Choosing moments to bound the energy of a sawtooth ring of 4 triangles in the attractive Hubbard model

The eight sites have one orbital each, and the 12 bonds are 1–2–3–4, 1–4, 1–5, 1–6, 2–5, 2–7, 3–7, 3–8, 4–6 and 4–8. The Hamiltonian is H = −t Σ hᵢⱼ + U Σ nᵢ↑nᵢ↓, where hᵢⱼ = Σσ (c†ᵢσ cⱼσ + h.c.) hops along a bond. Here t = −1 and U = −6, so energies are in units of |t|.

E₀ is the lowest energy of this finite lattice model with eight electrons. Which of eight families of constraints raise a lower bound on it most cheaply?

Bounds are rounded outwards (lower ones down, upper ones up), and in the table of candidates, shares between 1.5% and 2% are rounded down. Unless stated otherwise, gaps and percentages come from the printed numbers.

The one-electron levels are −2, −1.414 (twice), −1.236, 0, 1.414 (twice) and 3.236, so eight free electrons close a shell below a gap of 1.236, at a total of −12.13. With the interaction, the best determinant found gives E₀ ≤ −27.155, and a Lanczos vector of spin 0 over 4900 determinants gives E₀ ≤ −28.644. Their difference, 1.489, serves as the correlation energy.

A ground state makes the matrix ⟨A†B⟩ positive semidefinite for A, B in any list of operators, and has ⟨A†(Σnᵢ − 8)⟩ = 0, so the least ⟨H⟩ under these conditions is a lower bound. The first list has 1, cᵢσ, nᵢ, nᵢ↑nᵢ↓, cᵢ↑cᵢ↓, the spins Sᵢ and their adjoints. Averaging over spin rotations and the eight permutations of the sites that preserve H leaves 42 unknown moments, and the bound is −36.129, which up to rounding is the free value plus U for four pairs. No state has the optimal moments found. They make site 1 empty, single and double with probabilities p₀ = 0.431, p₁ = 0.000 and p₂ = 0.569, for which Cauchy–Schwarz limits √(⟨h₁₂⟩² + ⟨h₁₄⟩² + ⟨h₁₅⟩² + ⟨h₁₆⟩²) to √(8p₁)(√p₀ + √p₂) = 0.00, yet they have √(0.724² + 0.724² + 1.154² + 1.154²) = 1.93.

At site 1 the equations of motion are
  [c₁↑, H] = c₂↑ + c₄↑ + c₅↑ + c₆↑ − 6n₁↓c₁↑,
  [n₁↓c₁↑, H] = −6n₁↓c₁↑ + (n₁↓c₂↑ − S⁻₁c₂↓ + c†₂↓c₁↑c₁↓) + (n₁↓c₄↑ − S⁻₁c₄↓ + c†₄↓c₁↑c₁↓) + (n₁↓c₅↑ − S⁻₁c₅↓ + c†₅↓c₁↑c₁↓) + (n₁↓c₆↑ − S⁻₁c₆↓ + c†₆↓c₁↑c₁↓).
They suggest some of these eight candidates, each taken together with adjoints, spin-rotated images and i ↔ j:
- Hubbard operators: nᵢ↓cᵢ↑ on the 8 sites
- bond hops: c†ᵢσ cⱼσ′ on the 12 bonds
- spin-dressed electrons: Sᶻᵢcⱼ↑ + S⁻ᵢcⱼ↓ on the 12 bonds
- pair-dressed holes: c†ⱼ↓cᵢ↑cᵢ↓ on the 12 bonds
- electron triples: cᵢ↑cᵢ↓cⱼ↑ on the 12 bonds
- exchange operators: Sᵢ·Sⱼ on the 12 bonds
- distant pair dressings: c†ₖ↓cᵢ↑cᵢ↓ on the 14 pairs i, k two bonds apart
- two-site density matrices: ρ ⪰ 0 on the 12 bonds

Each round tries every candidate left. The table gives the share of the remaining gap that it closes, and in brackets the moments that it adds. Of those that close at least 2% and a third of the round's largest share, the best per added moment is kept. A row ends when its family is kept. We stop after six rounds. Figures for sets whose bounds aren't printed use unrounded values.

candidate | round 1 | round 2 | round 3 | round 4 | round 5 | round 6
Hubbard operators | 86% (14) | 72% (9)
bond hops | 83% (71) | 73% (68) | 24% (68) | 23% (56) | 1.9% (56) | 3% (47)
spin-dressed electrons | 66% (61) | 33% (56) | 24% (71) | 32% (107) | 24% (103)
pair-dressed holes | 0% (57) | 27% (54) | 26% (72)
electron triples | 0% (55) | 10% (51) | 0% (51) | 47% (26)
exchange operators | 0% (30) | 3% (30) | 0% (30) | 0% (30) | 0% (30) | 0% (28)
distant pair dressings | 0% (72) | 7% (72) | 8% (89) | 10% (153) | 6% (129) | 10% (165)
two-site density matrices | 50% (5)

round | added | moments | largest block | seconds for the kept set | E₀ ≥ | gap/correlation energy
1 | two-site density matrices | 47 | 6 | 0.06 | −32.396 | 252%
2 | Hubbard operators | 56 | 6 | 0.07 | −29.695 | 71%
3 | pair-dressed holes | 128 | 12 | 0.1 | −29.422 | 52%
4 | electron triples | 154 | 12 | 0.1 | −29.059 | 28%
5 | spin-dressed electrons | 257 | 18 | 0.2 | −28.960 | 21%
6 | distant pair dressings | 422 | 26 | 0.5 | −28.927 | 19%

The pair-dressed holes work together with the two-site density matrices: they raise the bound by under 0.001 in round 1, but by 1.021 in round 2. Once the Hubbard operators are in, the gain from bond hops falls from 2.740 to 0.251. Leaving one family out of the final set multiplies its gap by 1.00 (two-site density matrices), 5.8 (Hubbard operators), 2.6 (pair-dressed holes), 1.65 (electron triples), 1.38 (spin-dressed electrons) and 1.12 (distant pair dressings).

Here are some uncertified moments of the optima found, beside the symmetry-averaged trial state's. Some spin correlations are left out.

moment | round 1 | round 2 | round 6 | trial state
⟨n₁⟩ | 1.062 | 1.065 | 1.177 | 1.266
⟨n₅⟩ | 0.938 | 0.935 | 0.822 | 0.734
⟨n₁↑n₁↓⟩ | 0.446 | 0.445 | 0.498 | 0.539
⟨n₅↑n₅↓⟩ | 0.403 | 0.415 | 0.350 | 0.302
⟨h₁₂⟩ | −0.818 | −0.633 | −0.592 | −0.531
⟨h₁₅⟩ | −1.092 | −0.815 | −0.776 | −0.794
⟨S₁·S₂⟩ | – | – | −0.025 | −0.025
⟨S₁·S₅⟩ | – | – | −0.039 | −0.042

The mean occupations per one-electron orbital, each rounded on its own, are:

level | round 1 | round 2 | round 6 | trial state
−2.000 | 2.000 | 1.780 | 1.804 | 1.824
−1.414 | 1.998 | 1.624 | 1.634 | 1.628
−1.236 | 1.975 | 1.553 | 1.507 | 1.538
0.000 | 0.000 | 0.804 | 0.590 | 0.474
1.414 | 0.002 | 0.264 | 0.323 | 0.345
3.236 | 0.025 | 0.086 | 0.185 | 0.218

With the multipliers checked in interval arithmetic, the families kept give −28.927 ≤ E₀ ≤ −28.644. For other values of U, here is the bracket with the first list and Hubbard operators, and the share of it that one more family closes.

U | −8 | −2 | 1 | 2 | 4 | 8 | 16
E₀ ≤ | −35.610 | −16.698 | −10.208 | −8.517 | −5.800 | −2.990 | −1.492
E₀ ≥ | −36.744 | −17.021 | −10.325 | −8.945 | −7.003 | −4.744 | −2.770
bond hops | 5% | 1% | 3% | 15% | 20% | 20% | 20%
spin-dressed electrons | 18% | 51% | 75% | 75% | 69% | 68% | 77%
pair-dressed holes | 27% | 21% | 11% | 9% | 7% | 6% | 4%
electron triples | 0% | 0% | 0% | 0% | 0% | 0% | 0%
exchange operators | 0% | 0% | 0% | 0% | 0% | 0% | 0%
distant pair dressings | 5% | 8% | 5% | 2% | 1% | 0.4% | 0.1%
two-site density matrices | 0% | 0% | 0% | 0% | 0% | 1% | 2%